Bazley's bounds for two anyons with statistics parameter 1/2 in a trap, with dipolar repulsion

Two anyons in a plane gain the phase exp(iπα), α = 1/2, on exchange, and their wavefunction vanishes at contact. They have H = ½(p₁² + p₂² + r₁² + r₂²) + V in oscillator units, with V = 2/r³ at distance r. E is the lowest level with relative angular momentum −2 + α and an unexcited centre of mass.

Bounds are rounded outwards (lower ones down, upper ones up). Gaps and other percentages come from the printed numbers.

Write the state as f(r) times the free r^(3/2) exp(−r²/4). On f, H = 7/2 + K + V, and means ⟨…⟩ have the weight r⁴ exp(−r²/2). Here Krᵏ = k rᵏ − k(k + 3) rᵏ⁻², so Kr² = −10 + 2r² and Kr⁴ = −28r² + 4r⁴. ⟨Krᵏ⟩ = 0 and ⟨r⟩ = μ = (8/3)√(2/π) ≈ 2.127692 give ⟨r⁻³⟩ = (1/8)μ, ⟨r⁻¹⟩ = (1/4)μ, ⟨r²⟩ = 5, ⟨r³⟩ = 6μ, ⟨r⁴⟩ = 35, ⟨r⁵⟩ = 48μ, ⟨r⁶⟩ = 315, ⟨r⁷⟩ = 480μ, ⟨r⁸⟩ = 3465, ⟨r⁹⟩ = 5760μ and ⟨r¹¹⟩ = 80640μ.

K has eigenfunctions f₀ = 1, f₁ = 1 − (1/5)r² and f₂ = 1 − (2/5)r² + (1/35)r⁴, at 0, 2 and 4, and ⟨f₁²⟩ = ⟨1 − (2/5)r² + (1/25)r⁴⟩ = 1 − 2 + 7/5 = 2/5 and ⟨f₂²⟩ = ⟨1 − (4/5)r² + (38/175)r⁴ − (4/175)r⁶ + (1/1225)r⁸⟩ = 1 − 4 + 38/5 − 36/5 + 99/35 = 8/35. If P projects on the first n, Schwarz's inequality gives Bazley's V ≥ P(PV⁻¹P)⁻¹P. K plus this smaller operator is an n × n matrix with all other levels untouched, so its levels are lower bounds. V⁻¹ = r³/2 needs
⟨f₀|r³|f₀⟩ = ⟨r³⟩ = 6μ
⟨f₀|r³|f₁⟩ = ⟨r³ − (1/5)r⁵⟩ = 6μ − (48/5)μ = −(18/5)μ
⟨f₁|r³|f₁⟩ = ⟨r³ − (2/5)r⁵ + (1/25)r⁷⟩ = 6μ − (96/5)μ + (96/5)μ = 6μ
⟨f₀|r³|f₂⟩ = ⟨r³ − (2/5)r⁵ + (1/35)r⁷⟩ = 6μ − (96/5)μ + (96/7)μ = (18/35)μ
⟨f₁|r³|f₂⟩ = ⟨r³ − (3/5)r⁵ + (19/175)r⁷ − (1/175)r⁹⟩ = 6μ − (144/5)μ + (1824/35)μ − (1152/35)μ = −(18/5)μ
⟨f₂|r³|f₂⟩ = ⟨r³ − (4/5)r⁵ + (38/175)r⁷ − (4/175)r⁹ + (1/1225)r¹¹⟩ = 6μ − (192/5)μ + (3648/35)μ − (4608/35)μ + (2304/35)μ = 6μ.
Normalized, V⁻¹ ≈ [[6.383, −6.056, 1.144], [−6.056, 15.96, −12.67], [1.144, −12.67, 27.93]], which is inverted before rounding.
n = 1 gives the level 2/(6μ) ≈ 0.157 < 2, so E − 7/2 ≥ 0.156.
For n = 2, inverting and adding K gives [[0.245, 0.093], [0.093, 2.098]], with lowest eigenvalue 1.1715 − √(0.9265² + 0.093²) ≈ 0.240 < 4, so E − 7/2 ≥ 0.240.
For n = 3, inverting and adding K gives [[0.300, 0.163, 0.061], [0.163, 2.186, 0.078], [0.061, 0.078, 4.069]], with lowest eigenvalue 0.285 < 6, so E − 7/2 ≥ 0.285.

From above, ⟨1/r³ − (1/5)/r⟩ = (1/8)μ − (1/20)μ = (3/40)μ and ⟨1/r³ − (2/5)/r + (1/25)r⟩ = (1/8)μ − (1/10)μ + (1/25)μ = (13/200)μ give the Ritz matrix [[0.532, 0.505], [0.505, 2.691]], with lowest eigenvalue 1.6115 − √(1.0795² + 0.505²) ≈ 0.420. Here are the bounds on E − 7/2, with gaps relative to V's shift of this level, about 0.369.
n | lower | upper | gap
1 | 0.156 | 0.532 | 102%
2 | 0.240 | 0.420 | 49%
4 | 0.311 | 0.386 | 20%
8 | 0.349 | 0.374 | 6.8%
16 | 0.3642 | 0.3700 | 1.6%
32 | 0.36805 | 0.36902 | 0.26%
The last step divides the gap by 1.6/0.26 ≈ 6.2, and 84% of the rest is the lower bound's, measured from the middle of the final enclosure. Inner projections and Rayleigh–Ritz on 24 powers of r, odd ones included (0.23 s), give 0.368861166 ≤ E − 7/2 ≤ 0.368861218. Altogether 3.868861166 ≤ E ≤ 3.868861218.